Local energies for the spin-1 XXZ model on a triangle with a tail

The bonds ⟨ij⟩ are 1–2, 1–3, 2–3, 3–4. H = Σ J [Δ SᵢᶻSⱼᶻ − SᵢˣSⱼˣ − SᵢʸSⱼʸ], in the sector whose total Sᶻ is N below its maximum. Enclose the lowest eigenvalue E₀ for
  (a) N = 4; J = 4 on 3–4 and 2 elsewhere; Δ = −1/2
  (b) N = 4; J = 2; Δ = −1/2

Bounds are rounded outwards (lower ones down, upper ones up). Percentages come from the rounded numbers as printed.

(a) Label each site by its number m of steps down from Sᶻ = 1, and write each coefficient as ψ times the root of the product of the binomial coefficients C(2, m). No off-diagonal element is positive, so by Perron–Frobenius some ground state is nonnegative and has every symmetry. Up to the site permutation (1 2), and flipping all spins, the amplitudes (with their weights) are ψ₁ on 2200 (2), ψ₂ on 2110 (16), ψ₃ on 2101 (16), ψ₄ on 2020 (4), ψ₅ on 2011 (8), ψ₆ on 1120 (8), ψ₇ on 1111 (16). The weight w counts the configurations that share an amplitude, times that product. H is symmetric for the squared norm Σ wψ², and ⟨H⟩ = Σ wψ(Hψ)/Σ wψ². On the amplitudes, H acts as
  (Hψ)₁ = −ψ₁ − 8ψ₂
  (Hψ)₂ = −ψ₁ − 2ψ₂ − 4ψ₃ − ψ₄ − 2ψ₆
  (Hψ)₃ = −4ψ₂ − ψ₃ − 2ψ₅ − 4ψ₇
  (Hψ)₄ = −4ψ₂ + 3ψ₄ − 8ψ₅ − 4ψ₆
  (Hψ)₅ = −4ψ₃ − 4ψ₄ + ψ₅ − 4ψ₇
  (Hψ)₆ = −4ψ₂ − 2ψ₄ + 2ψ₆ − 8ψ₇
  (Hψ)₇ = −4ψ₃ − 2ψ₅ − 4ψ₆
The row sums are −9, −10, −11, −13, −11, −12, −10, so E₀ ≥ −13 (Gershgorin).

For any positive ψ, the lowest level is a weighted average of the entry-by-entry ratios Hψ/ψ, as the overlap of ψ with that nonnegative ground state shows. So the least ratio is a lower bound (Barta), while ⟨H⟩ is an upper bound. ψ = (4, 4, 4, 6, 5, 5, 4) gives Hψ = (−36, −44, −46, −58, −51, −50, −46), with ratios of about −9, −11, −11.5, −9.67, −10.2, −10, −11.5. The least gives E₀ ≥ −23/2 = −11.5, and ⟨H⟩ = (−288 − 2816 − 2944 − 1392 − 2040 − 2000 − 2944)/(32 + 256 + 256 + 144 + 200 + 200 + 256) = −601/56 ≤ −10.7321.

ψ = (8, 10, 11, 14, 12, 12, 11) gives Hψ = (−88, −110, −119, −142, −132, −132, −116), with ratios of about −11, −11, −10.82, −10.14, −11, −11, −10.55. The least gives E₀ ≥ −11, and ⟨H⟩ = (−1408 − 17600 − 20944 − 7952 − 12672 − 12672 − 20416)/(128 + 1600 + 1936 + 784 + 1152 + 1152 + 1936) = −5854/543 ≤ −10.7808.

ψ = (33, 40, 43, 53, 47, 47, 42) gives Hψ = (−353, −432, −465, −565, −505, −508, −454), with ratios of about −10.70, −10.8, −10.81, −10.66, −10.74, −10.81, −10.81. The least gives E₀ ≥ −465/43 ≥ −10.8140, and ⟨H⟩ = (−23298 − 276480 − 319920 − 119780 − 189880 − 191008 − 305088)/(2178 + 25600 + 29584 + 11236 + 17672 + 17672 + 28224) ≤ −10.7853.

Hence −10.8140 ≤ E₀ ≤ −10.7853, a gap of 0.29% of the trial energy's depth below the best unsymmetrized configuration (at −1). Numerically (uncertified) E₀ ≈ −10.7855, so the lower bound has over 99% of the slack.

(b) Now
  (Hψ)₁ = −8ψ₂
  (Hψ)₂ = −ψ₁ − 2ψ₂ − 2ψ₃ − ψ₄ − 2ψ₆
  (Hψ)₃ = −2ψ₂ − ψ₃ − 2ψ₅ − 4ψ₇
  (Hψ)₄ = −4ψ₂ + 2ψ₄ − 4ψ₅ − 4ψ₆
  (Hψ)₅ = −4ψ₃ − 2ψ₄ + ψ₅ − 4ψ₇
  (Hψ)₆ = −4ψ₂ − 2ψ₄ + ψ₆ − 4ψ₇
  (Hψ)₇ = −4ψ₃ − 2ψ₅ − 2ψ₆
The row sums are −8, −8, −9, −10, −9, −9, −8, so E₀ ≥ −10.

ψ = (4, 4, 5, 5, 5, 5, 5) gives Hψ = (−32, −37, −43, −46, −45, −41, −40), with ratios −8, −9.25, −8.6, −9.2, −9, −8.2, −8. The least gives E₀ ≥ −37/4 = −9.25, and ⟨H⟩ = (−256 − 2368 − 3440 − 920 − 1800 − 1640 − 3200)/(32 + 256 + 400 + 100 + 200 + 200 + 400) = −3406/397 ≤ −8.5793.

ψ = (15, 16, 18, 20, 19, 18, 17) gives Hψ = (−128, −139, −156, −172, −161, −154, −146), with ratios of about −8.53, −8.69, −8.67, −8.6, −8.47, −8.56, −8.59. The least gives E₀ ≥ −139/16 = −8.6875, and ⟨H⟩ = (−3840 − 35584 − 44928 − 13760 − 24472 − 22176 − 39712)/(450 + 4096 + 5184 + 1600 + 2888 + 2592 + 4624) ≤ −8.6065.

ψ = (66, 71, 79, 88, 82, 79, 74) gives Hψ = (−568, −612, −681, −752, −706, −677, −638), with ratios of about −8.61, −8.62, −8.62, −8.55, −8.61, −8.57, −8.62. The least gives E₀ ≥ −319/37 ≥ −8.6217, and ⟨H⟩ = (−74976 − 695232 − 860784 − 264704 − 463136 − 427864 − 755392)/(8712 + 80656 + 99856 + 30976 + 53792 + 49928 + 87616) ≤ −8.6069.

Hence −8.6217 ≤ E₀ ≤ −8.6069, a gap of 0.17% of the trial energy's depth below the best unsymmetrized configuration (at 0). Numerically E₀ ≈ −8.6071, so the lower bound has 99% of the slack.